A sum of squares for the XY model in a field on two triangles that share a side

Each site has a spin ½ with Pauli matrices X, Y, Z, and a string is a product of these. Enclose the lowest eigenvalue E₀ of
  (a) H = −X₁X₂ − X₁X₃ − 2X₂X₃ − X₂X₄ − X₃X₄ − Y₁Y₂ − Y₁Y₃ − 2Y₂Y₃ − Y₂Y₄ − Y₃Y₄ − 2Z₁ − 2Z₂ − 2Z₃ − 2Z₄
  (b) H = 4X₁X₂ + 4X₁X₃ + 2X₂X₃ + 4X₂X₄ + 4X₃X₄ + 4Y₁Y₂ + 4Y₁Y₃ + Y₂Y₃ + 4Y₂Y₄ + 4Y₃Y₄ − Z₁ − Z₂ − Z₃ − Z₄

Bounds are rounded outwards (lower ones down, upper ones up). Unless stated otherwise, percentages come from the rounded numbers as printed.

(a) Giving each term its own lowest eigenvalue, E₀ ≥ −20. The aim is to write the energy as a constant plus squares A†A, whose means cannot be negative. H is unchanged by the site permutations (1 4) and (2 3). Average the ground state over the group that these generate, and write ≃ between operators that then have equal means. Then H ≃ −4X₁X₂ − 2X₂X₃ − 4Y₁Y₂ − 2Y₂Y₃ − 4Z₁ − 4Z₂. In A†A, two strings with real coefficients leave a cross term only if they commute, and a relative factor i reverses that. Take
  A₁ = 2 − 6Z₂ − 3iY₁X₂ + 3iY₂X₃ − 2iZ₁X₂Y₃ + iY₂Z₃X₄
    A₁†A₁ = 63 − 24Z₂ − 36Y₁Y₂ − 36X₂X₃ − 24Z₁Y₂Y₃ − 12X₂Z₃X₄ − 12Z₁Z₂Z₃ + 4Z₁Z₂X₃X₄ ≃ 63 − 24Z₂ − 36Y₁Y₂ − 36X₂X₃ − 24Z₁Y₂Y₃ − 12X₁Z₂X₃ − 12Z₁Z₂Z₃ + 4Z₁Z₂X₃X₄
  A₂ = X₃X₄ − 2Z₃ − 8iY₂X₃ + 6iY₂X₄ − 6iY₂Z₃X₄ + iZ₂Y₃X₄ + 6iY₂X₃Z₄
    A₂†A₂ = 178 − 44Y₂Y₃ − 2Z₂Z₃ + 12Y₂Y₄ − 4Z₂X₃X₄ + 24Y₂Y₃Z₄ − 96X₃X₄ + 16X₂Z₃X₄ − 96Z₄ − 72Z₃ − 12X₂X₃ − 72Y₃Y₄ ≃ 178 − 44Y₂Y₃ − 2Z₂Z₃ − 60Y₁Y₂ + 12X₁Z₂X₃ + 24Z₁Y₂Y₃ − 96X₁X₂ − 96Z₁ − 72Z₂ − 12X₂X₃
Let W = A₁†A₁ + A₂†A₂, and compare it with the energy term by term:
operator | coefficient in W | in 24H
X₁X₂ | −96 | −96
X₂X₃ | −36 − 12 = −48 | −48
Y₁Y₂ | −36 − 60 = −96 | −96
Y₂Y₃ | −44 | −48
Z₁ | −96 | −96
Z₂ | −24 − 72 = −96 | −96
Z₁Y₂Y₃ | −24 + 24 = 0 | 0
X₁Z₂X₃ | −12 + 12 = 0 | 0
Z₁Z₂Z₃ | −12 | 0
Z₁Z₂X₃X₄ | 4 | 0
Z₂Z₃ | −2 | 0
1 | 63 + 178 = 241 | 0
So 24H ≃ W − 241 − 4Y₂Y₃ + 12Z₁Z₂Z₃ − 4Z₁Z₂X₃X₄ + 2Z₂Z₃. As ⟨W⟩ ≥ 0 and no string's mean exceeds 1 in size, E₀ ≥ (−241 − 4 − 12 − 4 − 2)/24 = −263/24 ≥ −10.9584.

For an upper bound, start from the state with Z₁ = X₂X₃ = Y₂Y₃ = Z₄ = 1. With c = cos θ and s = sin θ, U = exp(iθG/2) has U†PU = cP + i·sPG if P anticommutes with G. Apply U in turn for
  G = X₃Y₄, c₁ = 15/17, s₁ = −8/17
  G = Y₂X₄, c₂ = 4/5, s₂ = 3/5
  G = X₁Y₃, c₃ = 12/13, s₃ = 5/13
  G = Y₁X₃, c₄ = 15/17, s₄ = −8/17
Only products of the fixed strings have nonzero means in the starting state, so ⟨X₁X₂⟩ = −c₂s₄ = 32/85, ⟨X₁X₃⟩ = −c₃s₄ = 96/221, ⟨X₂X₃⟩ = c₂c₃ = 48/65, ⟨X₂X₄⟩ = −s₁c₂ = 32/85, ⟨X₃X₄⟩ = −s₁c₃ = 96/221, ⟨Y₁Y₂⟩ = c₁s₃ = 75/221, ⟨Y₁Y₃⟩ = s₃c₄ = 75/221, ⟨Y₂Y₃⟩ = c₁c₄ = 225/289, ⟨Y₂Y₄⟩ = c₁s₂ = 9/17, ⟨Y₃Y₄⟩ = s₂c₄ = 9/17, ⟨Z₁⟩ = c₃c₄ = 180/221, ⟨Z₂⟩ = −s₁s₂ = 24/85, ⟨Z₃⟩ = −s₃s₄ = 40/221, ⟨Z₄⟩ = c₁c₂ = 12/17. This gives ⟨H⟩ = −32/85 − 96/221 − 2·(48/65) − 32/85 − 96/221 − 75/221 − 75/221 − 2·(225/289) − 9/17 − 9/17 − 2·(180/221) − 2·(24/85) − 2·(40/221) − 2·(12/17) ≤ −10.3607.

Hence −10.9584 ≤ E₀ ≤ −10.3607, a gap of 5.8% of the trial energy's depth below the spectrum's mean (at 0). Numerically (uncertified) E₀ ≈ −10.4721, so the lower bound has 81% of the slack. Of the unrounded lower bound's slack in the ground state, in shares rounded to add up, the squares in turn hold 17%, 17%, and the leftover terms 66%.

(b) Term by term, E₀ ≥ −39. Average as before. Then H ≃ 16X₁X₂ + 2X₂X₃ + 16Y₁Y₂ + Y₂Y₃ − 2Z₁ − 2Z₂. Take
  A₁ = 4Y₁Y₃ + 5Z₁ − 5iX₁Y₃ − 2iX₂Y₃ − iY₁X₂Z₃ + 2iY₂Z₃X₄ − 4Z₁Z₃
    A₁†A₁ = 91 − 40Z₁ + 8X₂X₃ − 16Y₁Y₂X₃X₄ + 32X₁X₃ + 50Y₁Y₃ − 10X₁X₂Z₃ − 40Z₃ + 28X₁X₂ + 6Z₁X₂X₃ + 8Z₂X₃X₄ ≃ 91 − 40Z₁ + 8X₂X₃ − 16Y₁Y₂X₃X₄ + 60X₁X₂ + 50Y₁Y₂ − 2X₁Z₂X₃ − 40Z₂ + 6Z₁X₂X₃
  A₂ = 11Y₂Y₃ + Y₂Y₄ + 7Y₃Y₄ − 7iX₁Z₂Y₃ − Z₂Z₃
    A₂†A₂ = 221 + 22Y₃Y₄ + 154Y₂Y₄ + 154X₁X₂ + 22X₂X₃ + 14Y₂Y₃ + 14X₁X₂Y₃Y₄ + 14X₁X₃ ≃ 221 + 176Y₁Y₂ + 168X₁X₂ + 22X₂X₃ + 14Y₂Y₃ + 14Y₁Y₂X₃X₄
Let W = 2A₁†A₁ + 3A₂†A₂:
operator | in W | in 40H
X₁X₂ | 2·60 + 3·168 = 624 | 640
X₂X₃ | 2·8 + 3·22 = 82 | 80
Y₁Y₂ | 2·50 + 3·176 = 628 | 640
Y₂Y₃ | 3·14 = 42 | 40
Z₁ | 2·(−40) = −80 | −80
Z₂ | 2·(−40) = −80 | −80
Y₁Y₂X₃X₄ | 2·(−16) + 3·14 = 10 | 0
X₁Z₂X₃ | 2·(−2) = −4 | 0
Z₁X₂X₃ | 2·6 = 12 | 0
1 | 2·91 + 3·221 = 845 | 0
So 40H ≃ W − 845 + 16X₁X₂ − 2X₂X₃ + 12Y₁Y₂ − 2Y₂Y₃ − 10Y₁Y₂X₃X₄ + 4X₁Z₂X₃ − 12Z₁X₂X₃. Thus E₀ ≥ (−845 − 16 − 2 − 12 − 2 − 10 − 4 − 12)/40 = −22.575.

For an upper bound, start from the state with X₁X₃ = Y₁Y₃ = X₂X₄ = Y₂Y₄ = −1. Apply U in turn for
  G = X₁Z₃Y₄, c₁ = 21/29, s₁ = −20/29
  G = X₁Z₂Y₄, c₂ = 21/29, s₂ = 20/29
Then ⟨X₁X₂⟩ = ⟨X₃X₄⟩ = −s₂ = −20/29, ⟨X₁X₃⟩ = ⟨X₂X₄⟩ = −c₁ = −21/29, ⟨X₂X₃⟩ = c₁s₂ = 420/841, ⟨Y₁Y₂⟩ = ⟨Y₃Y₄⟩ = s₁ = −20/29, ⟨Y₁Y₃⟩ = ⟨Y₂Y₄⟩ = −c₂ = −21/29, ⟨Y₂Y₃⟩ = −s₁c₂ = 420/841, ⟨Z₁⟩ = ⟨Z₂⟩ = ⟨Z₃⟩ = ⟨Z₄⟩ = 0. This gives ⟨H⟩ = 4·(−20/29) + 4·(−21/29) + 2·(420/841) + 4·(−21/29) + 4·(−20/29) + 4·(−20/29) + 4·(−21/29) + 420/841 + 4·(−21/29) + 4·(−20/29) ≤ −21.1224.

Hence −22.575 ≤ E₀ ≤ −21.1224, a gap of 6.9% of the trial energy's depth below the spectrum's mean (at 0). Numerically E₀ ≈ −21.2032, so the lower bound has 94% of the slack. The squares hold 31%, 12%, and the leftover terms 57%.